Glauber dynamics of the Ising ferromagnet in a field on the honeycomb lattice

Every site of the honeycomb lattice (each site has 3 neighbours) has a spin + or −. A configuration's weight has a factor 5/2 per bond with equal spins and 3 per +. At rate 1 each site is redrawn given the rest. Bound the generator's least nonzero decay rate Δ, for all large periodic systems whose sides are multiples of 6 cells.

All bounds and ranges are rounded outwards (lower limits down, upper ones up). The percentage width comes from the printed bounds.

Dobrushin's bound. A one-site difference between two coupled copies heals at rate 1. It spreads to a neighbour no faster than its influence, the total variation by which it changes that neighbour's law. So Δ ≥ 1 − Σ influence. Throughout, outside neighbours are treated as independent, even if shared or adjacent, which only adds cases. A site's law, as one neighbour (the partner) changes, with one row for each value of its odds:
other neighbours | odds +:− without the partner | P(+) if the partner is +, − | influence
++ | 75:4 | 375/383, 15/17 | 630/6511
+− | 3:1 | 15/17, 6/11 | 63/187
−− | 12:25 | 6/11, 24/149 | 630/1639
With the largest influences rounded up, 1 − (3·0.3844) is about −0.15, so it fails.

Pairs. Minus the generator is a sum H of projectors hₓ = 1 − (conditional average over site x), which commute unless adjacent, so H² ≥ H + Σ{h,h′} over bonds. Also {h,h′} ≥ −c(h + h′), with c the two sites' maximal correlation given the rest. The largest distinct values:
their odds without each other | joint weights | c²
12:25, 12:25 | [[144,120], [120,625]] | 75600²/(264·745·264·745) = 0.1477
So the largest c equals the largest influence, and this gains nothing on Dobrushin.

The coefficient of h may depend on the other sites, which h leaves alone. An exact check shows {h,h′} + ah + a′h′ ≥ 0 with these a, listed by the site's odds without its partner, for partner +, −:
75:4 → 0.321, 0.024; 3:1 → 0.469, 0.21; 12:25 → 0.542, 0.321
Over its bonds, a site's a add up to 3·0.321 = 0.963 amid +++; 0.024 + 2·0.469 = 0.962 amid ++−; 2·0.21 + 0.542 = 0.962 amid +−−; 3·0.321 = 0.963 amid −−−. The largest possible sum is 0.963, so Δ ≥ 0.037.

Clusters. A semidefinite program shares the products in H² among the bonds and the connected sets of k sites, so that each set's Σb{h,h′} + Σah is ≥ 0 for every boundary. Then Δ ≥ 1 − Σa, summed over the sets that contain a site.
k | shapes | boundary cases | Δ ≥ (each a constant) | Δ ≥ (each a depends on the neighbours) | unknowns in the latter | seconds
2 | 1 | 6 | fails (≈ −0.15) | 0.0389 | 6 | 0.01
3 | 1 | 18 | fails (≈ −0.13) | 0.136 | 20 | 0.04
4 | 2 | 37 | fails (≈ −0.036) | 0.278 | 36 | 0.2
5 | 2 | 84 | fails (≈ −0.0018) | 0.309 | 65 | 3
Without the positive products of non-neighbours, k = 5 gives 0.0754.

Upper bound. Δ ≤ ⟨H²⟩/⟨H⟩ for any test function. Take Σεₓuₓ, with u = 1, −1 on +, − and ε of one sign. With dₓ = hₓuₓ, the ratio is 1 + 2Σ_bonds Re(ε*ε′)⟨dd′⟩/Σ_sites |ε|²⟨d²⟩. Each average lies between its extremes over all boundary conditions of a surrounding patch:
patch | ⟨d²⟩ | ⟨dd′⟩ | Δ ≤
6 sites (0.01 s) | 0.107 to 0.568 | −0.177 to −0.012 | 0.937
10 sites (0.01 s) | 0.111 to 0.354 | −0.096 to −0.0125 | 0.895
14 sites (0.02 s) | 0.112 to 0.184 | −0.0403 to −0.013 | 0.789
20 sites (0.7 s) | 0.113 to 0.141 | −0.0215 to −0.0131 | 0.722
Per cell, the last is 1 + (−6·0.0131)/(2·0.141). So 0.309 ≤ Δ ≤ 0.722, a width of 57% of the upper bound.